# Onsager's bound, improved by the squares of the random-phase approximation: one C–O σ bond and two lone pairs of serine

Serine (C₃H₇NO₃, SMILES OCC(N)C(=O)O, with its heavy atoms numbered from the left). Bond lengths in Å: C5–O7 1.33. We keep 6 electrons in 4 localized RHF/6-31G orbitals, and freeze the other 50. Filled in the mean field: 1 = sp(O7), 2 = σ(C5–O7), 3 = p(O7). Empty: 4 = σ*(C5–O7).

H = Σ h_pq E_pq + ½ Σ (pq|rs) (E_pq E_rs − δ_qr E_ps), where E_pq = a†_p↑ a_q↑ + a†_p↓ a_q↓. It is defined by these rounded integrals, in millihartree, with h_pq = h_qp and (pq|rs) = (qp|rs) = (rs|pq). Any others are zero.
h11 = −4115, h22 = −4328, h33 = −3821, h44 = −2739, h12 = −284, h13 = −1, h14 = 51, h23 = 1, h24 = 661
(11|11) = 889, (11|22) = 596, (11|33) = 687, (11|44) = 528, (22|22) = 844, (22|33) = 641, (22|44) = 715, (33|33) = 721, (33|44) = 554, (44|44) = 680
(12|12) = 36, (13|13) = 81, (14|14) = 35, (23|23) = 62, (24|24) = 177, (34|34) = 25
(11|12) = 37, (11|14) = 17, (11|24) = −164, (22|12) = 24, (22|14) = −49, (22|24) = −87, (33|12) = 26, (33|14) = −5, (33|24) = −148, (44|12) = 6, (44|14) = −41, (44|24) = −19
(12|14) = −24, (12|24) = −25, (13|23) = 37, (13|34) = −15, (14|24) = −14, (23|34) = −26

Proved bounds are rounded outwards, the gaps between them come from the printed numbers, and a number after “at most” is rounded up. Means, estimates and other approximate numbers below are rounded one at a time, so a list of them can miss its exact total in the last digit, and one that shows as zero may just be small. The bounds and gains that are used to compare choices come from unrounded coefficients, so a proof with rounded ones can differ from them. Choices that are combined are tuned again together, so their gains do not simply add.

The aim is to bound the lowest energy E of 6 electrons from below, by writing H as nonnegative operators plus a one-electron operator. Write E12 for E_pq with p = 1 and q = 2, n1 = E11, T12 = E12 + E21 and |A|² = A†A.

## The repulsion as a sum of squares

Measure the densities from their mean-field values: δn1 = n1 − 2, δn2 = n2 − 2, δn3 = n3 − 2 and δn4 = n4. Let X_pq be δn_p for p = q and T_pq for p < q, and W = ½ Σ (pq|rs) X_pq X_rs, summed over p ≤ q and r ≤ s. Then H − W = Σ h_pq E_pq + J − S. Here J is the mean field's Hartree potential less its Hartree energy, and S = ½ Σ (pr|rq) E_pq is the self-interaction:
J = −12604 + 4344 n1 + 4162 n2 + 4098 n3 + 3594 n4 + 174 T12 − 74 T14 − 798 T24
S = 520.5 n1 + 559.5 n2 + 444.5 n3 + 458.5 n4 + 42 T12 − 32 T14 − 78 T24

Completing the square in each X in turn (a Cholesky factorization) writes W as a sum of squares of Hermitian operators, whose weights are all positive: δn1 445, δn2 222, δn3 58, δn4 37, T12 16, T13 41, T14 2.9, T23 23, T24 36, T34 7.0. Dropping W, as Onsager did, leaves
H ≥ −12604 − 291.5 n1 − 725.5 n2 − 167.5 n3 + 396.5 n4 − 152 T12 − T13 + 9 T14 + T23 − 59 T24
A one-electron operator is least when the lowest eigenvectors of its matrix are filled with two electrons each. Its eigenvalues, rounded down, are −775.9, −244.7, −167.5 and 400, so E ≥ −12604 − 2·775.9 − 2·244.7 − 2·167.5 = −14980.2. Here and below, weights and slacks are shown rounded, but the weights' signs and the bounds on the eigenvalues were checked in exact arithmetic.

## A trial state

H is small enough to diagonalize numerically, so we use the ground state and its energy to choose a short trial state, allowing up to seven configurations and 26 determinants in all. For an upper bound, mix these configurations, where |↑↓22⟩ means a†_1↑ a†_2↓ a†_3↑ a†_3↓ a†_4↑ a†_4↓ acting on the vacuum, and so on:
φ1 = |2220⟩
φ2 = |2022⟩
φ3 = |↑↓22⟩ − |↓↑22⟩
φ4 = |0222⟩
The determinant |2220⟩ has the energy −2·4115 − 2·4328 − 2·3821 + 889 + 844 + 721 + 4·596 + 4·687 + 4·641 − 2·36 − 2·81 − 2·62 = −14736. By the Slater–Condon rules, the lower triangle of ⟨φi|H + 14736|φj⟩ is
φ1: 0
φ2: 177, 2470
φ3: 28, −412, 4318
φ4: 35, 36, −438, 2317
Take ψ = 100 φ1 − 7 φ2 − 2 φ3 − 2 φ4. Then ⟨ψ|H + 14736|ψ⟩ = −139462 and ⟨ψ|ψ⟩ = 10061, so E ≤ −14736 − 139462/10061 ≤ −14749.8.

## Where the slack is

Dropping W treats every X as if it could stay at zero. But in |2220⟩ a transition density T_ia, from an orbital i to an emptier orbital a, has ⟨T_ia²⟩ = n_i − n_a, so the loss should be near ½ Σ (n_i − n_a)(ia|ia) = 35 + 177 + 25 = 237. The bounds are in fact about 230.4 apart, of which ⟨W⟩ in ψ is 211.3, and 19.0 is the one-electron operator's mean in ψ above its minimum. Rounding accounts for the remaining 0.1.

## Squares that nearly vanish on the ground state

The de-excitation E_ia gives zero on the mean-field state, so a square built around it wastes little. With a little T_ia added, w E_ia + c T_ia = (w + c) E_ia + c E_ai has the form of an annihilation operator of the random-phase approximation. For any C = Σ c_pq X_pq and w > 0,
|w E_ia + C|²/w = w E_ai E_ia + ½ (T_ia C + C T_ia) + C²/w + ½ [E_ai − E_ia, C].
The two middle terms come out of W. The commutator is a one-electron operator, by [E_pq, E_rs] = δ_qr E_ps − δ_ps E_rq. The first term has to be paid for by the gap between the two orbitals' levels, which are the coefficients of n_i and n_a in the bound on H above. The operator E_ai E_ia is at most 2, and vanishes if a is empty or i is full, so for any split w = u + v with u, v ≥ 0,
2u (2 − n_i) + 2v n_a − w E_ai E_ia ≥ 0.
Subtracting this from H raises level i by 2u and lowers level a by 2v. For an estimate take C = c T_ia alone. It uses up the term ½ K T_ia² of W, where K = (ia|ia), when c + c²/w = K/2, and its commutator c (n_a − n_i) then gains c for each electron that i has more than a. The levels meet when 2w + 2c reaches their gap Δ, which gives c = KΔ/(2K + 2Δ).

| excitation i → a | K | Δ | c | w | estimated gain |
| --- | --- | --- | --- | --- | --- |
| 1 → 4 | 35 | 688 | 16.7 | 327 | 33 |
| 2 → 4 | 177 | 1122 | 76.4 | 485 | 153 |
| 3 → 4 | 25 | 564 | 12 | 270 | 24 |

Excitations that share an orbital have to share its distance from the Fermi level, so begin with the best set that share none, leaving out any that gains under a tenth as much as the largest. That is 2 → 4 alone, for an estimated gain of 153. Once T_ia² is used up, W can stay positive only if its other terms with T_ia go too. So each further X_pq enters C with about (ia|pq)/(1 + 2c/w), less whatever any other squares already take of that coupling. Since all the levels have to fit around one Fermi level, we take w and its split into u and v from a numerical optimization of every coefficient, and then tune them to suit this rule for C.

For 2 → 4 take u = 330 and v = 0:
1320 − 660 n2 − 330 E42E24 ≥ 0
|330 E24 + C24|²/330 ≥ 0, with C24 = 72.5 T24 − 114 δn1 − 60 δn2 − 103 δn3 − 13 δn4 − 17 T12 − 10 T14
½ [E42 − E24, C24] = −72.5 n2 + 72.5 n4 + 5 T12 − 8.5 T14 − 23.5 T24

Subtract all these nonnegative operators from H. An exact Cholesky factorization confirms that what remains of W is still a sum of squares. Its terms in the T_ia² are roughly
17 T14² + 0.072 T24² + 13 T34²
Dropping it leaves
H ≥ −13924 − 291.5 n1 + 7 n2 − 167.5 n3 + 324 n4 − 157 T12 − T13 + 17.5 T14 + T23 − 35.5 T24
Its eigenvalues, rounded down, are −358.9, −167.6, 68.2 and 330.1, so E ≥ −13924 − 2·358.9 − 2·167.6 + 2·68.2 = −14840.6.

The lower bound is at most 90.8 below the upper bound. Evaluating each nonnegative part in ψ shows where that slack lies.

| part | slack |
| --- | --- |
| the bound on E42E24 | 3.5 |
| the square for 2 → 4 | 11.9 |
| what remains of W | 59.6 |
| the one-electron part | 15.8 |

## What to add next

- A square for another excitation takes its exchange integral out of W, but competes for the same gaps.
- The bound on E_ai E_ia is loose when both electrons have moved from i to a. Squares of pair operators can put that slack to use. A plain square leaves a loss of K − 2c = K²/(K + Δ), which is roughly twice the pair's true correlation energy, so they should win back about half of that.
- Any sum q of the δn is an integer, so q(q + 1) ≥ 0 and q(q − 1) ≥ 0. Subtracting a multiple of the first spends some of W to lower those orbitals' levels, and of the second to raise them, which can leave more room for u and v.
- A leftover term in T_ia lets the one-electron part mix i and a without paying any repulsion. Centring the squares on another density adds that density's potential, which can cancel the term.

With every coefficient optimized numerically, the inequalities used so far would give about −14839.2. The table has a selection of candidates. The last column is how much each candidate would add to that, optimized in the same way (computed, not proved).

| candidate | evidence | gain |
| --- | --- | --- |
| a square for 1 → 4 | what remains of W's T14² term is 33 in ψ, and level 4 is now 616 above level 1 | 40.9 |
| a square for 3 → 4 | what remains of W's T34² term is 25 in ψ, and level 4 is now 492 above level 3 | 28.2 |
| pair squares for 2 → 4 | ½ K²/(K + Δ) ≈ 12.1 | 14.3 |
| a downward shift of levels 2 and 4 | now at 7 and 324 | 0.0 |
| an upward shift of levels 2 and 4 | now at 7 and 324 | 0.4 |
| new centres | T24 has the coefficient −36, and level 4 is now 317 above level 2 | 16.1 |

Go through the best candidates in order of gain, keeping each that still adds enough to those already kept, up to three now and two more in a second and last round. What counts as enough is set afresh in each round, from its best gain and the distance to the upper bound. Take a square for 1 → 4, a square for 3 → 4 and pair squares for 2 → 4, for a bound of about −14758.2. We also tried new centres on top of the first two, but the gain was only 3.1.

After that the others would add: a downward shift of levels 2 and 4, 0.0; an upward shift of levels 2 and 4, 0.6; new centres, 1.7.

Take new centres as well, for a bound of about −14756.5.

## The improved proof

Start again from Onsager's form of H, with new weights and with operators D in place of the C. The weights are found as before, and the D follow the same rule as the C. With that rule and the rounding, the proof can fall short of the optimized bound.

With the pair operator P_p = a_p↓ a_p↑, the bound on E_ai E_ia still holds after subtracting 2u |P_i†|² + 2v |P_a|². Put in their place 2u |P_i† + t P_a†|² + 2v |P_a + t P_i|², which nearly vanish if −t is near the amplitude for moving the pair from i to a. Since 2 (P_a†P_i + P_i†P_a) = T_ia² − 2 E_ai E_ia + n_a − n_i, 2|P_i|² ≤ n_i and 2|P_a†|² ≤ 2 − n_a, that gives
2u (2 − n_i) + 2v n_a + ½ s (T_ia² + n_a − n_i) + u t² (2 − n_a) + v t² n_i − w E_ai E_ia ≥ 0,
where s = 2 (u + v) t and w = u + v + s. We round u t² and v t² up.

For 2 → 4 take u = 408, v = 0 and s = 73, so that t ≈ 0.09:
1638.6 − 852.5 n2 + 33.2 n4 + 36.5 T24² − 481 E42E24 ≥ 0
|481 E24 + D24|²/481 ≥ 0, with D24 = 47.2 T24 − 137 δn1 − 74 δn2 − 124 δn3 − 17 δn4 − 22 T12 − 8.7 T14
½ [E42 − E24, D24] = −47.2 n2 + 47.2 n4 + 4.35 T12 − 11 T14 − 28.5 T24

For 1 → 4 take u = 171 and v = 0:
684 − 342 n1 − 171 E41E14 ≥ 0
|171 E14 + D14|²/171 ≥ 0, with D14 = 15.8 T14 + 10 δn1 − 44 δn2 − 8 δn3 − 35 δn4 − 21 T12 − 3.1 T24
½ [E41 − E14, D14] = −15.8 n1 + 15.8 n4 + 1.55 T12 + 22.5 T14 − 10.5 T24

For 3 → 4 take u = 223 and v = 0:
892 − 446 n3 − 223 E43E34 ≥ 0
|223 E34 + D34|²/223 ≥ 0, with D34 = 11.8 T34 − 14 T13 − 23 T23
½ [E43 − E34, D34] = −11.8 n3 + 11.8 n4 − 7 T14 − 11.5 T24

To recentre, replace each X by X − x in the D and in what remains of W, and each E_ia in its square by E_ia − x_ia/2. These squares stay nonnegative, and the commutators don't change. The x are tuned numerically along with the weights, and x_ia tends to have the opposite sign to the leftover coefficient of T_ia:
−0.02 for δn2, 0.02 for δn4, −0.04 for T12, −0.02 for T14, 0.02 for T24
The old squares minus the new ones is linear in the X, and joins the one-electron part. It is Σ (pq|rs) x_pq (X_rs − ½ x_rs) + ½ Σ (w − 2s) x_ia (T_ia − ½ x_ia). That comes to
32.6146 − 6.46 n1 − 4.3 n2 − 5.64 n3 − 0.5 n4 − 1.82 T12 − 1.57 T14 + 9.53 T24

Subtract all these nonnegative operators from H. An exact Cholesky factorization confirms that what remains of W is still a sum of squares. Its terms in the T_ia² are roughly
0.083 T14² + 0.11 T24² + 0.076 T34²
Dropping it leaves
H ≥ −15785.9854 + 59.84 n1 + 169.9 n2 + 284.66 n3 + 288 n4 − 159.72 T12 − T13 + 2.93 T14 + T23 + 1.03 T24
Its eigenvalues, rounded down, are −54.1, 282.6, 285.5 and 288.2, so E ≥ −15785.9854 − 2·54.1 + 2·282.6 + 2·285.5 = −14757.9854.

The lower bound is at most 8.2 below the upper bound. Evaluating each nonnegative part in ψ shows where that slack lies.

| part | slack |
| --- | --- |
| the bound on E42E24 | 0.7 |
| the square for 2 → 4 | 0.7 |
| the bound on E41E14 | 0.3 |
| the square for 1 → 4 | 1.8 |
| the bound on E43E34 | 0.0 |
| the square for 3 → 4 | 1.3 |
| what remains of W | 2.1 |
| the one-electron part | 1.3 |

## Result

So, rounding outwards, −14758.0 ≤ E ≤ −14749.8 is proved for this Hamiltonian. The window is 8.2 millihartree wide, against the 13.8 by which the upper bound lies below the mean-field determinant. Diagonalizing in floating point gives E ≈ −14750.3, which isn't part of the proof.

# The same method for 6 electrons in 4 orbitals of serine with its C5–O7 bond stretched to 2.40 Å

Serine (C₃H₇NO₃, SMILES OCC(N)C(=O)O, with its heavy atoms numbered from the left), with its C5–O7 bond stretched from 1.33 to 2.40 Å. Bond lengths in Å: C5–O6 1.20. We keep 6 electrons in 4 localized RHF/6-31G orbitals, and freeze the other 50. Filled in the mean field: 1 = sp(O7), 2 = σ(C5–O7), 3 = p(O7). Empty: 4 = σ*(O6–C5–O7).

H = Σ h_pq E_pq + ½ Σ (pq|rs) (E_pq E_rs − δ_qr E_ps), where E_pq = a†_p↑ a_q↑ + a†_p↓ a_q↓. It is defined by these rounded integrals, in millihartree, with h_pq = h_qp and (pq|rs) = (qp|rs) = (rs|pq). Any others are zero.
h11 = −4072, h22 = −3064, h33 = −3567, h44 = −1950, h12 = −165, h13 = 1, h14 = 34, h24 = 791, h34 = 1
(11|11) = 868, (11|22) = 552, (11|33) = 721, (11|44) = 361, (22|22) = 543, (22|33) = 542, (22|44) = 420, (33|33) = 759, (33|44) = 354, (44|44) = 500
(12|12) = 68, (13|13) = 118, (14|14) = 32, (23|23) = 30, (24|24) = 145, (34|34) = 11
(11|12) = −14, (11|14) = 9, (11|24) = −195, (22|12) = 39, (22|14) = −24, (22|24) = −99, (33|12) = 11, (33|14) = −3, (33|24) = −183, (44|12) = 20, (44|14) = −20, (44|24) = 51
(12|14) = −46, (12|24) = −4, (13|23) = 18, (13|34) = −7, (14|24) = −3, (23|34) = −17

The aim is to bound the lowest energy E of 6 electrons from below, by writing H as nonnegative operators plus a one-electron operator.

## The repulsion as a sum of squares

Measure the densities from their mean-field values: δn1 = n1 − 2, δn2 = n2 − 2, δn3 = n3 − 2 and δn4 = n4. Then H − W = Σ h_pq E_pq + J − S.
J = −11600 + 4282 n1 + 3274 n2 + 4044 n3 + 2270 n4 + 72 T12 − 36 T14 − 954 T24
S = 543 n1 + 393 n2 + 459 n3 + 344 n4 + 20 T12 − 11 T14 − 55.5 T24

Completing the square in each X in turn (a Cholesky factorization) writes W as a sum of squares of Hermitian operators, whose weights are all positive: δn1 434, δn2 96, δn3 62, δn4 77, T12 26, T13 59, T14 0.12, T23 14, T24 13, T34 0.64. Dropping W, as Onsager did, leaves
H ≥ −11600 − 333 n1 − 183 n2 + 18 n3 − 24 n4 − 113 T12 + T13 + 9 T14 − 107.5 T24 + T34
Its eigenvalues, rounded down, are −399.1, −181.4, 17.9 and 40.4, so E ≥ −11600 − 2·399.1 − 2·181.4 + 2·17.9 = −12725.2.

## A trial state

H is small enough to diagonalize numerically, so we use the ground state and its energy to choose a short trial state, allowing up to seven configurations and 26 determinants in all. For an upper bound, mix these configurations, where |2↑2↓⟩ means a†_1↑ a†_1↓ a†_2↑ a†_3↑ a†_3↓ a†_4↓ acting on the vacuum, and so on:
φ1 = |2220⟩
φ2 = |2022⟩
φ3 = |2↑2↓⟩ − |2↓2↑⟩
φ4 = |↑↓22⟩ − |↓↑22⟩
φ5 = |↑22↓⟩ − |↓22↑⟩
The determinant |2220⟩ has the energy −2·4072 − 2·3064 − 2·3567 + 868 + 543 + 759 + 4·552 + 4·721 + 4·542 − 2·68 − 2·118 − 2·30 = −12408. By the Slater–Condon rules, the lower triangle of ⟨φi|H + 12408|φj⟩ is
φ1: 0
φ2: 145, 779
φ3: −2, 298, 866
φ4: 6, −264, −16, 2548
φ5: 0, 8, 220, −582, 1358
Take ψ = 100 φ1 − 22 φ2 + 8 φ3 − 3 φ4 − 2 φ5. Then ⟨ψ|H + 12408|ψ⟩ = −336272 and ⟨ψ|ψ⟩ = 10638, so E ≤ −12408 − 336272/10638 ≤ −12439.6.

## Where the slack is

Dropping W treats every X as if it could stay at zero. But in |2220⟩ a transition density T_ia, from an orbital i to an emptier orbital a, has ⟨T_ia²⟩ = n_i − n_a, so the loss should be near ½ Σ (n_i − n_a)(ia|ia) = 32 + 145 + 11 = 188. The bounds are in fact about 285.6 apart, of which ⟨W⟩ in ψ is 168.0, and 117.5 is the one-electron operator's mean in ψ above its minimum. Rounding accounts for the remaining 0.1.

## Squares that nearly vanish on the ground state

| excitation i → a | K | Δ | c | w | estimated gain |
| --- | --- | --- | --- | --- | --- |
| 1 → 4 | 32 | 309 | 14.5 | 140 | 29 |
| 2 → 4 | 145 | 159 | 38 | 42 | 76 |
| 3 → 4 | 11 | −42 | none | none | none |

Excitations that share an orbital have to share its distance from the Fermi level, so begin with the best set that share none, leaving out any that gains under a tenth as much as the largest. That is 2 → 4 alone, for an estimated gain of 76. Once T_ia² is used up, W can stay positive only if its other terms with T_ia go too. So each further X_pq enters C with about (ia|pq)/(1 + 2c/w), less whatever any other squares already take of that coupling.

For 2 → 4 take u = 12 and v = 0:
48 − 24 n2 − 12 E42E24 ≥ 0
|12 E24 + C24|²/12 ≥ 0, with C24 = 24 T24 − 38.9 δn1 − 19.7 δn2 − 36.5 δn3 + 10.2 δn4 − 0.8 T12 − 0.6 T14
½ [E42 − E24, C24] = −24 n2 + 24 n4 + 0.3 T12 − 0.4 T14 − 14.95 T24

Subtract all these nonnegative operators from H. An exact Cholesky factorization confirms that what remains of W is still a sum of squares. Its terms in the T_ia² are roughly
16 T14² + 0.50 T24² + 5.5 T34²
Dropping it leaves
H ≥ −11648 − 333 n1 − 135 n2 + 18 n3 − 48 n4 − 113.3 T12 + T13 + 9.4 T14 − 92.55 T24 + T34
Its eigenvalues, rounded down, are −387.3, −154.2, 17.8 and 25.5, so E ≥ −11648 − 2·387.3 − 2·154.2 + 2·17.8 = −12695.4.

The lower bound is at most 255.8 below the upper bound.

| part | slack |
| --- | --- |
| the bound on E42E24 | 1.1 |
| the square for 2 → 4 | 63.1 |
| what remains of W | 60.0 |
| the one-electron part | 131.6 |

## What to add next

With every coefficient optimized numerically, the inequalities used so far would give about −12691.9. The table has a selection of candidates. The last column is how much each candidate would add to that, optimized in the same way (computed, not proved).

| candidate | evidence | gain |
| --- | --- | --- |
| a square for 1 → 4 | what remains of W's T14² term is 30 in ψ, and level 4 is now 285 above level 1 | 11.9 |
| a square for 3 → 4 | what remains of W's T34² term is 10 in ψ, and level 4 is now 66 below level 3 | 5.3 |
| pair squares for 2 → 4 | ½ K²/(K + Δ) ≈ 34.6 | 11.9 |
| an upward shift of levels 2 and 4 | now at −135 and −48 | 4.2 |
| a downward shift of level 3 | now at 18 | 0.2 |
| new centres | T24 has the coefficient −93, and level 4 is now 87 above level 2 | 162.7 |

Take new centres, for a bound of about −12529.2.

After that the others would add: a square for 1 → 4, 23.2; a square for 3 → 4, 8.6; pair squares for 2 → 4, 15.1; an upward shift of levels 2 and 4, 0.7; a downward shift of level 3, 0.0.

Take a square for 1 → 4 and pair squares for 2 → 4 as well, for a bound of about −12492.4.

## The improved proof

Start again from Onsager's form of H, with new weights and with operators D in place of the C.

For 2 → 4 take u = 36, v = 0 and s = 27, so that t ≈ 0.38:
154.2 − 85.5 n2 + 8.4 n4 + 13.5 T24² − 63 E42E24 ≥ 0
|63 E24 + D24|²/63 ≥ 0, with D24 = 37.1 T24 − 89 δn1 − 46 δn2 − 84 δn3 + 23 δn4 − 2 T12 − 0.9 T14
½ [E42 − E24, D24] = −37.1 n2 + 37.1 n4 + 0.45 T12 − T14 − 34.5 T24

For 1 → 4 take u = 49 and v = 0:
196 − 98 n1 − 49 E41E14 ≥ 0
|49 E14 + D14|²/49 ≥ 0, with D14 = 12.6 T14 + 4 δn1 − 17 δn2 − 4 δn3 − 13 δn4 − 30 T12 − 0.7 T24
½ [E41 − E14, D14] = −12.6 n1 + 12.6 n4 + 0.35 T12 + 8.5 T14 − 15 T24

To recentre, replace each X by X − x in the D and in what remains of W, and each E_ia in its square by E_ia − x_ia/2. The x are tuned numerically along with the weights, and x_ia tends to have the opposite sign to the leftover coefficient of T_ia:
−0.04 for δn1, −0.26 for δn2, 0.28 for δn4, 0.2 for T12, 0.04 for T14, 0.06 for T24, −0.1 for T34
The old squares minus the new ones is linear in the X, and joins the one-electron part. It is Σ (pq|rs) x_pq (X_rs − ½ x_rs) + ½ Σ (w − 2s) x_ia (T_ia − ½ x_ia). That comes to
418.0401 − 91.3 n1 − 44.76 n2 − 79.54 n3 + 22.62 n4 + 7.54 T12 + 0.7 T13 − 6.84 T14 + 1.7 T23 + 55.87 T24 − 1.1 T34

Subtract all these nonnegative operators from H. An exact Cholesky factorization confirms that what remains of W is still a sum of squares. Its terms in the T_ia² are roughly
0.15 T14² + 0.042 T24² + 5.5 T34²
Dropping it leaves
H ≥ −11532.1599 − 313.7 n1 − 105.16 n2 − 61.54 n3 − 59.48 n4 − 106.26 T12 + 1.7 T13 − 5.34 T14 + 1.7 T23 − 2.13 T24 − 0.1 T34
Its eigenvalues, rounded down, are −358.5, −62.1, −60.1 and −59.4, so E ≥ −11532.1599 − 2·358.5 − 2·62.1 − 2·60.1 = −12493.5599.

The lower bound is at most 54.0 below the upper bound.

| part | slack |
| --- | --- |
| the bound on E42E24 | 1.8 |
| the square for 2 → 4 | 17.1 |
| the bound on E41E14 | 0.1 |
| the square for 1 → 4 | 10.4 |
| what remains of W | 22.0 |
| the one-electron part | 2.6 |

## Result

So, rounding outwards, −12493.6 ≤ E ≤ −12439.6 is proved for this Hamiltonian. The window is 54.0 millihartree wide, against the 31.6 by which the upper bound lies below the mean-field determinant. Diagonalizing in floating point gives E ≈ −12440.1, which isn't part of the proof.